Frustrating spins 1/2 and 1 on a fan of 6 triangles

Sites 1, 7, 8 have spin s = 1; sites 2…6 have spin s = 1/2. H = Σ J Sᵢ·Sⱼ over 13 bonds:
J = 4 on 1–2, 2–3, 3–4, 4–5, 5–6, 6–7
J = 1 on 2–8, 4–8, 6–8
J = x on 1–8, 3–8, 5–8, 7–8
As x rises from 0, bound the first point x* at which the ground state's total spin changes.

Bounds are rounded outwards (lower ones down, upper ones up), and the intercepts and slopes of the states' lines are rounded up. Percentages come from the printed bounds.

Write H = A + xB. For x ≤ 0, Lieb–Mattis applies to the sublattices {1,3,5,7,8} and {2,4,6}, of spins 3×1 + 2×1/2 = 4 and 3×1/2 = 3/2, so S = 5/2. Let E be the lowest energy with S = 5/2, and F that of the other 5 sectors. Certified diagonalization (<0.1 s) gives, at x = 0:
S | multiplets | energy ≥ | slope ⟨B⟩ ≤
1/2 | 43 | −12.587 | −1.118
3/2 | 59 | −13.706 | 1.414
5/2 | 46 | −14.425 | 2.642
7/2 | 23 | −8.821 | 2.667
9/2 | 7 | 0.099 | 2.882
11/2 | 1 | 9.499 | 3.001

Split B into solvable pieces, with S(…) summing spins:
  S₈·S(1,3,5,7) ≥ −1×(3 + 1) = −4
So B ≥ −4. By Weyl, F ≥ −13.706 − 4x while E's state at x = 0 gives E ≤ −14.424 + 2.642x, so x* ≥ 0.718/6.642 ≥ 0.108.

E and F are concave, so they lie above their chords and below their states' lines ⟨A⟩ + x⟨B⟩. The spin holds while one of E's lines is under F's chords, and has changed once one of F's lines is under E's chords. A coarse scan first finds the spin changed at x = 0.5, so start there.
x = 0.5: E ≥ −13.129 with line −14.391 + 2.525x, and F ≥ −14.144 (S = 1/2) with line −12.379 − 3.526x.
  −14.424 + 2.642x minus F's chord is −0.718 at 0 and 1.041 at 0.5, so x* ≥ 0.5×0.718/1.759 ≥ 0.20.
  −12.379 − 3.526x minus E's chord is 2.046 at 0 and −1.013 at 0.5, so x* ≤ 0.5×2.046/3.059 ≤ 0.34.
x = 0.3: E ≥ −13.64 with line −14.414 + 2.583x, and F ≥ −13.575 (S = 3/2) with line −13.256 − 1.06x.
  [0, 0.3] is safe: at worst, at 0.3, −13.639 < −13.575.
  −14.414 + 2.583x minus F's chord is −0.0641 at 0.3 and 1.0215 at 0.5, so x* ≥ 0.3 + 0.2×0.0641/1.0856 ≥ 0.3118.
  −13.256 − 1.06x minus E's chord is 0.066 at 0.3 and −0.657 at 0.5, so x* ≤ 0.3 + 0.2×0.066/0.723 ≤ 0.3183.
x = 0.32: E ≥ −13.5883 with line −14.413 + 2.5777x, and F ≥ −13.5958 (S = 3/2) with line −13.2536 − 1.069x.
  −14.413 + 2.5777x minus F's chord is −0.06469 at 0.3 and 0.007664 at 0.32, so x* ≥ 0.3 + 0.02×0.06469/0.072354 ≥ 0.3178.
  −13.2536 − 1.069x minus E's chord is 0.0657 at 0.3 and −0.00738 at 0.32, so x* ≤ 0.3 + 0.02×0.0657/0.07308 ≤ 0.3180.

So 0.3178 ≤ x* ≤ 0.3180. The width is 0.063% of the lower end, and Weyl's bound reached 34% of that end. To first order in x, S = 1/2 would cross at (−12.587 + 14.425)/(2.642 + 1.118) ≈ 0.489. Classical spins start to cant near 0.400. Further diagonalization finds a ground state with S = 3/2 at x = 0.319; S = 1/2 at x = 0.5, 1, 1.5, 2, 3, 5 and 10.